Ground-state phase diagram of the lattice gas on the checkerboard lattice

The infinite checkerboard lattice consists of the integer points (x, y) with x + y odd, with metric R² = x² + y². Only symmetries that also keep the grid of points with x and y both even count. Each site has an occupation n = 0 or 1, and H = Σ V nᵢnⱼ + Σ W nᵢnⱼnₖ − Σ μ nᵢ, counting each pair once, with couplings labelled by symmetry class. W acts on every image of the right triangle (1,0), (0,1), (2,1) (2 per site).

class | R² | example | pairs per site
1 | 2 | (1,0) to (0,1) | 2
2 | 4 | (−1,0) to (1,0) | 1

Bound the ground-state energy per site, E₀, for all real V₁, V₂, W and μ.

With spatial averages θ = ⟨n⟩, P = ⟨nᵢnⱼ⟩ and T = ⟨nᵢnⱼnₖ⟩, the energy per site is E = −μθ + 2V₁P₁ + V₂P₂ + 2WT. An inequality that holds in every state of a small cluster can be averaged over all the cluster's symmetry images. That makes it a linear constraint on these moments in any configuration, periodic or not. Below, a, b, c, … are the values on a cluster's sites, in order, and brackets give the classes of their pairs.

On the pair a (−1,0), b (1,0) [in class 2], L₁ = ⟨b(1−a)⟩ = θ − P₂ ≥ 0.
On the sites of L₁, L₂ = ⟨(1−a)(1−b)⟩ = 1 − 2θ + P₂ ≥ 0.
On (1,0), (0,1) [in class 1], L₃ = ⟨(1−a)(1−b)⟩ = 1 − 2θ + P₁ ≥ 0.
On the right triangle a (1,0), b (0,1), c (2,1) [ab, ac in class 1; abc in T], ⟨ab(1−c) + ac(1−b)⟩ = 2P₁ − 2T, so L₄ = P₁ − T ≥ 0.
On the sites of L₄, L₅ = ⟨a(1−b)(1−c)⟩ = θ − 2P₁ + T ≥ 0.
On (−1,0), (1,0), (0,1) [ac, bc in class 1; ab in 2], the integer N = a+b−c has ⟨N⟩ = θ and ⟨N²⟩ = 3θ − 4P₁ + 2P₂, so N(N−1) ≥ 0 gives L₆ = θ − 2P₁ + P₂ ≥ 0.
On the square a (1,0), b (0,1), c (2,1), d (1,2), add these lines, whose means follow the arrows:
  −(a + b + c + d) → −4θ
  abc + abd + acd + bcd → 4T
Over 2⁴ states the least sum is −2, so L₇ = 1 − 2θ + 2T ≥ 0.
On the square a (0,−1), b (−1,0), c (1,0), d (0,1) [ab, ac, bd, cd in 1; ad, bc in 2], N = a+b+c+d has ⟨N⟩ = 4θ and ⟨N²⟩ = 4θ + 8P₁ + 4P₂, so (N−1)(N−2) ≥ 0 gives L₈ = 1 − 4θ + 4P₁ + 2P₂ ≥ 0.
On the sites of L₈, N = a+b+c+d has ⟨N⟩ = 4θ and ⟨N²⟩ = 4θ + 8P₁ + 4P₂, so (N−2)(N−3) ≥ 0 gives L₉ = 3 − 8θ + 4P₁ + 2P₂ ≥ 0.

These, with the obvious P₂ ≥ 0 and T ≥ 0, enclose a polytope with 10 vertices. As E is linear, its least value at a vertex bounds E₀ from below.

vertex | k with Lₖ = 0 | θ | P₁ | P₂ | T | E
I | 1, 2, 3, 4, 5, 6 | 1 | 1 | 1 | 1 | 2V₁ + V₂ + 2W − μ
II | 1, 3, 4, 7, 8, 9 | 1/2 | 0 | 1/2 | 0 | (V₂ − μ)/2
III | 1, 4, 5, 6 | 0 | 0 | 0 | 0 | 0
IV | 1, 3, 5, 7 | 3/4 | 1/2 | 3/4 | 1/4 | (4V₁ + 3V₂ + 2W − 3μ)/4
V | 2, 3, 4, 9 | 3/4 | 1/2 | 1/2 | 1/2 | (4V₁ + 2V₂ + 4W − 3μ)/4
VI | 2, 3, 5, 7, 9 | 3/4 | 1/2 | 1/2 | 1/4 | (4V₁ + 2V₂ + 2W − 3μ)/4
VII | 2, 5, 6, 7, 8, 9 | 1/2 | 1/4 | 0 | 0 | (V₁ − μ)/2
VIII | 4, 8 | 1/4 | 0 | 0 | 0 | −μ/4
IX | 1, 5, 7 | 1/2 | 1/4 | 1/2 | 0 | (V₁ + V₂ − μ)/2
X | 2, 4, 6, 8, 9 | 1/2 | 1/4 | 0 | 1/4 | (V₁ + W − μ)/2

Periodic structures realize these:
I: the full lattice.
II: particles only where x ≡ 0 mod 2 (2-site cell).
III: the empty lattice.
IV: vacancies only where y ≡ 0 mod 4 (4-site cell).
V: vacancies only where y ≡ 1 mod 4 (4-site cell).
VI: vacancies only at (1,0), with periods (2,2), (2,−2) (4-site √2×√2 cell).
VII: particles only where x − y ≡ 1 mod 4 (4-site √2×√2 cell).
VIII: particles only at (1,0), with periods (2,2), (2,−2) (4-site √2×√2 cell).
IX: particles only at (1,0), (3,0), (0,1), (0,3), with periods (4,0), (0,4) (8-site 2×2 cell).
X: particles only at (1,0), (0,1), (2,1), (1,2), with periods (4,0), (0,4) (8-site 2×2 cell).

As all 10 are realized, the bound is always exact. A realized vertex is a ground state wherever no adjacent vertex (in brackets) is lower, for example:
VIII: 2V₂ ≥ μ (II), μ ≥ 0 (III), 2V₁ ≥ μ (VII), 2V₁ + 2W ≥ μ (X).
IX: V₁ ≤ 0 (II), μ ≥ V₁ + V₂ (III), 2V₁ + V₂ + 2W ≥ μ (IV), V₂ ≤ 0 (VII).
X: 3V₁ + 2V₂ + 3W ≥ μ (I), V₂ ≥ V₁ + W (II), μ ≥ V₁ + W (III), 2V₁ + 2V₂ + 2W ≥ μ (V), W ≤ 0 (VII), μ ≥ 2V₁ + 2W (VIII).

The last table starts from the box in which each moment has its own range, and admits the Lₖ by cluster size. It counts the region's vertices and those that a structure realizes. The searches whose results were kept took 0.02 s, with candidate clusters and inequalities already listed.

inequalities | vertices | realized | relative volume
none | 16 | 2 | 140
up to 2 sites | 12 | 3 | 29.1
up to 3 sites | 8 | 5 | 1.23
up to 4 sites | 10 | 10 | 1.00